Zero-point isotope shift between ²³Na²⁰³Tl and ²³Na²⁰⁵Tl

The ¹Σ⁺ state of ²³Na²⁰³Tl, not rotating, is modelled in cm⁻¹ on the whole line by

H = −0.48399636 d²/dx² + V, V = 9280y² − 200y⁵, y = 1 − e⁻ˣ < 1.

Here x = 0.77(r − 3.271) for a bond length r in Å, and the reduced mass 20.650751 u gives the kinetic coefficient K = 0.48399636. V was fitted to CCSD(T)/def2-TZVPP energies from 2.85 to 3.83 Å (rms error 0.3 cm⁻¹ about its unrounded minimum) and made to keep a single well outside that range; the rounded numbers define H.

For ²³Na²⁰⁵Tl (reduced mass 20.671293 u) V is the same and K = 0.48351539. With E(K) the lowest eigenvalue, bound Δ = E(0.48399636) − E(0.48351539), and the rms spread of r in ²³Na²⁰³Tl. All claims are about this model, not about experiment.

Bounds, including derived ones and any figure marked "at least", are rounded outwards (lower ones down, upper ones up). Percentages of Δ come from the printed bounds, and ⟨V⟩ is the printed upper bound less the kinetic energy.

Sturm's theorem gives V ≥ 9080y², a Morse curve, so at each K used below

E(K) ≥ √(9080K) − K/4.

This is 66.171 for ²³Na²⁰³Tl and 66.138 for ²³Na²⁰⁵Tl. The state exp(−px − be⁻ˣ) has kinetic energy Kp/2. For ²³Na²⁰³Tl, p = 138 and b = 138.5 give 33.3957488 and ⟨V⟩ ≈ 33.5018520, so E ≤ 66.8976008, with energy variance 0.0004417. For ²³Na²⁰⁵Tl, p = 138 and b = 138.5 give 33.3625619 and ⟨V⟩ ≈ 33.5018520, so E ≤ 66.8644139, with energy variance 0.0007315. From V ≥ 9080y², the next levels are at least 197.7 and 197.6. Temple's inequality subtracts 0.0004417/130.80 and 0.0007315/130.74, leaving the lower bounds 66.8975973 and 66.8644082.

Subtracting gives −0.7 ≤ Δ ≤ 0.8 with the Morse bound, which does not even fix the sign. But H is linear in K, so E(K) is concave, and the slope Δ/0.00048097 lies between those of chords reaching a distance h further out on either side, to fictitious masses. Errors in E are then multiplied by 0.00048097/h, while curvature costs more as h grows. With h = 0.2, the Morse formula gives E(0.68399636) ≥ 78.636 and E(0.28351539) ≥ 50.666, so

(78.636 − 66.8976008)/0.2 ≤ Δ/0.00048097 ≤ (66.8644139 − 50.666)/0.2, or 0.028 ≤ Δ ≤ 0.039.

The table repeats this with three grades of bound on E, each also calculated at the fictitious masses. The last multiplies the trial state by a sextic in y (5 ms per mass), which gives [66.8975990, 66.8975991] and [66.8644111, 66.8644112] for the two real ones.

Δ from | Morse | Temple | Temple, 7 functions
subtraction | [−0.7, 0.8] | [0.0331834, 0.0331926] | [0.0331878, 0.0331880]
h = 0.2 | [0.028, 0.039] | [0.0303, 0.0377] | [0.0303, 0.0377]
h = 0.07 | [0.026, 0.040] | [0.0320, 0.0345] | [0.0320, 0.0345]
h = 0.02 | [0.015, 0.051] | [0.03284, 0.03355] | [0.03284, 0.03355]
h = 0.005 | [−0.04, 0.11] | [0.03309, 0.03329] | [0.03309, 0.03329]
h = 0.001 | [−0.32, 0.39] | [0.033160, 0.033215] | [0.033162, 0.033214]

With the Morse bound, chords at h = 0.2 narrow the width from 4520% of Δ to 33%. With Temple's, subtraction (0.028% of Δ) beats the best chords (0.17%, at h = 0.001). With 7 functions, subtraction (0.00060% of Δ) beats the best chords (0.16%, at h = 0.001). The table's best ends give 0.0331878 ≤ Δ ≤ 0.0331880 cm⁻¹. The harmonic rule √9280·(√0.48399636 − √0.48351539) = 0.03330802 is too high by at least 0.00012; less the Morse term 0.00048097/4 it is 0.03318778, too low by at least 1.8×10⁻⁸.

The slope dE/dK is ⟨−d²/dx²⟩. Chords to K = 0.48399636 ± 0.0005, with 11 functions, put it between 68.966 and 69.003, so Heisenberg's inequality gives Var x ≥ 1/(4·69.003). In the other direction, the sum rule Σₙ(Eₙ − E₀)|x₀ₙ|² = 0.48399636 gives Var x ≤ 0.48399636/(E₁ − E₀). From V ≥ 9080y², E₂ ≥ 328, and Lehmann's method with 10 functions proves E₁ − E₀ ≥ 133.068. Dividing by the scale 0.77 Å⁻¹, the rms spread of r in ²³Na²⁰³Tl lies in [7.817, 7.833] pm. A grid solution has 7.825 pm, with 0.36% of the sum rule beyond n = 1 (both uncertified). The harmonic value 7.8040 pm is too low by at least 0.012 pm.

Gaps and ratios use the printed bounds unless stated. Intermediate decimals and uncertified values are each rounded from full precision.